Local energies for atoms coupled to cavities on a graph of six sites and eight bonds

The bonds ⟨ij⟩ are 1–2, 1–3, 2–3, 2–4, 3–5, 4–5, 4–6, 5–6. N bosonic excitations hop by −Σ t(bᵢ†bⱼ + bⱼ†bᵢ). On sites 1 and 6 a two-level atom holds at most one, at energy δ, and elsewhere a cavity holds any number, at energy 0. Enclose the lowest eigenvalue E₀ for
  (a) N = 2; t = 1 on 2–3, 4–5 and 2 elsewhere; δ = −8
  (b) N = 2; t = 1; δ = −1
  (c) N = 2; t = 1; δ = −4

Bounds are rounded outwards (lower ones down, upper ones up). Percentages come from the rounded numbers as printed.

(a) Use the symmetric wavefunction ψ of the N positions, labelled by the sites' occupations. A hop from a site with n bosons then carries a factor n. No off-diagonal element is positive, so by Perron–Frobenius some ground state is nonnegative and has every symmetry. Up to the site permutations (2 3)(4 5) and (1 6)(2 4)(3 5), the amplitudes (with their weights) are ψ₁ on 110000 (8), ψ₂ on 100100 (8), ψ₃ on 100001 (2), ψ₄ on 020000 (4), ψ₅ on 011000 (4), ψ₆ on 010100 (4), ψ₇ on 010010 (4). The weight w counts the configurations that share an amplitude, times N!/Π nᵢ!. H is symmetric for the squared norm Σ wψ², and ⟨H⟩ = Σ wψ(Hψ)/Σ wψ². On the amplitudes, H acts as
  (Hψ)₁ = −9ψ₁ − 2ψ₂ − 2ψ₄ − 2ψ₅
  (Hψ)₂ = −2ψ₁ − 9ψ₂ − 2ψ₃ − 2ψ₆ − 2ψ₇
  (Hψ)₃ = −8ψ₂ − 16ψ₃
  (Hψ)₄ = −4ψ₁ − 2ψ₅ − 4ψ₆
  (Hψ)₅ = −4ψ₁ − 2ψ₄ − 4ψ₇
  (Hψ)₆ = −4ψ₂ − 4ψ₄ − 2ψ₇
  (Hψ)₇ = −4ψ₂ − 4ψ₅ − 2ψ₆
The row sums are −15, −17, −24, −10, −10, −10, −10, so E₀ ≥ −24 (Gershgorin).

For any positive ψ, the lowest level is a weighted average of the entry-by-entry ratios Hψ/ψ, as the overlap of ψ with that nonnegative ground state shows. So the least ratio is a lower bound (Barta), while ⟨H⟩ is an upper bound. ψ = (1, 2, 6, 1, 1, 1, 1) gives Hψ = (−17, −36, −112, −10, −10, −14, −14), with ratios of about −17, −18, −18.67, −10, −10, −14, −14. The least gives E₀ ≥ −56/3 ≥ −18.6667, and ⟨H⟩ = (−136 − 576 − 1344 − 40 − 40 − 56 − 56)/(8 + 32 + 72 + 4 + 4 + 4 + 4) = −281/16 = −17.5625.

ψ = (2, 5, 17, 1, 1, 2, 2) gives Hψ = (−32, −91, −312, −18, −18, −28, −28), with ratios of about −16, −18.2, −18.35, −18, −18, −14, −14. The least gives E₀ ≥ −312/17 ≥ −18.3530, and ⟨H⟩ = (−512 − 3640 − 10608 − 72 − 72 − 224 − 224)/(32 + 200 + 578 + 4 + 4 + 16 + 16) = −7676/425 ≤ −18.0611.

ψ = (2, 7, 26, 1, 1, 2, 2) gives Hψ = (−36, −127, −472, −18, −18, −36, −36), with ratios of about −18, −18.14, −18.15, −18, −18, −18, −18. The least gives E₀ ≥ −236/13 ≥ −18.1539, and ⟨H⟩ = (−576 − 7112 − 24544 − 72 − 72 − 288 − 288)/(32 + 392 + 1352 + 4 + 4 + 16 + 16) = −4119/227 ≤ −18.1453.

Hence −18.1539 ≤ E₀ ≤ −18.1453, a gap of 0.40% of the trial energy's depth below the best unsymmetrized configuration (at −16). Numerically (uncertified) E₀ ≈ −18.14550, so the lower bound has 98% of the slack.

(b) Now
  (Hψ)₁ = −2ψ₁ − ψ₂ − ψ₄ − ψ₅
  (Hψ)₂ = −ψ₁ − 2ψ₂ − ψ₃ − ψ₆ − ψ₇
  (Hψ)₃ = −4ψ₂ − 2ψ₃
  (Hψ)₄ = −2ψ₁ − 2ψ₅ − 2ψ₆
  (Hψ)₅ = −2ψ₁ − 2ψ₄ − 2ψ₇
  (Hψ)₆ = −2ψ₂ − 2ψ₄ − 2ψ₇
  (Hψ)₇ = −2ψ₂ − 2ψ₅ − 2ψ₆
The row sums are −5, −6, −6, −6, −6, −6, −6, so E₀ ≥ −6.

ψ = (9, 12, 13, 11, 11, 12, 12) gives Hψ = (−52, −70, −74, −64, −64, −70, −70), with ratios of about −5.78, −5.83, −5.69, −5.82, −5.82, −5.83, −5.83. The least gives E₀ ≥ −35/6 ≥ −5.8334, and ⟨H⟩ = (−3744 − 6720 − 1924 − 2816 − 2816 − 3360 − 3360)/(648 + 1152 + 338 + 484 + 484 + 576 + 576) ≤ −5.8102.

ψ = (63, 84, 88, 78, 78, 85, 85) gives Hψ = (−366, −489, −512, −452, −452, −494, −494), with ratios of about −5.81, −5.82, −5.82, −5.79, −5.79, −5.81, −5.81. The least gives E₀ ≥ −163/28 ≥ −5.8215, and ⟨H⟩ = (−184464 − 328608 − 90112 − 141024 − 141024 − 167960 − 167960)/(31752 + 56448 + 15488 + 24336 + 24336 + 28900 + 28900) ≤ −5.8105.

Hence −5.8215 ≤ E₀ ≤ −5.8105, a gap of 0.29% of the trial energy's depth below the best unsymmetrized configuration (at −2). Numerically E₀ ≈ −5.8106, so the lower bound has over 99% of the slack.

(c) Now
  (Hψ)₁ = −5ψ₁ − ψ₂ − ψ₄ − ψ₅
  (Hψ)₂ = −ψ₁ − 5ψ₂ − ψ₃ − ψ₆ − ψ₇
  (Hψ)₃ = −4ψ₂ − 8ψ₃
  (Hψ)₄ = −2ψ₁ − 2ψ₅ − 2ψ₆
  (Hψ)₅ = −2ψ₁ − 2ψ₄ − 2ψ₇
  (Hψ)₆ = −2ψ₂ − 2ψ₄ − 2ψ₇
  (Hψ)₇ = −2ψ₂ − 2ψ₅ − 2ψ₆
The row sums are −8, −9, −12, −6, −6, −6, −6, so E₀ ≥ −12.

ψ = (1, 2, 6, 1, 1, 1, 1) gives Hψ = (−9, −19, −56, −6, −6, −8, −8), with ratios of about −9, −9.5, −9.33, −6, −6, −8, −8. The least gives E₀ ≥ −19/2 = −9.5, and ⟨H⟩ = (−72 − 304 − 672 − 24 − 24 − 32 − 32)/(8 + 32 + 72 + 4 + 4 + 4 + 4) = −145/16 = −9.0625.

ψ = (7, 21, 68, 4, 4, 7, 7) gives Hψ = (−64, −194, −628, −36, −36, −64, −64), with ratios of about −9.14, −9.24, −9.24, −9, −9, −9.14, −9.14. The least gives E₀ ≥ −194/21 ≥ −9.2381, and ⟨H⟩ = (−3584 − 32592 − 85408 − 576 − 576 − 1792 − 1792)/(392 + 3528 + 9248 + 64 + 64 + 196 + 196) ≤ −9.2285.

Hence −9.2381 ≤ E₀ ≤ −9.2285, a gap of 0.78% of the trial energy's depth below the best unsymmetrized configuration (at −8). Numerically E₀ ≈ −9.22881, so the lower bound has 97% of the slack.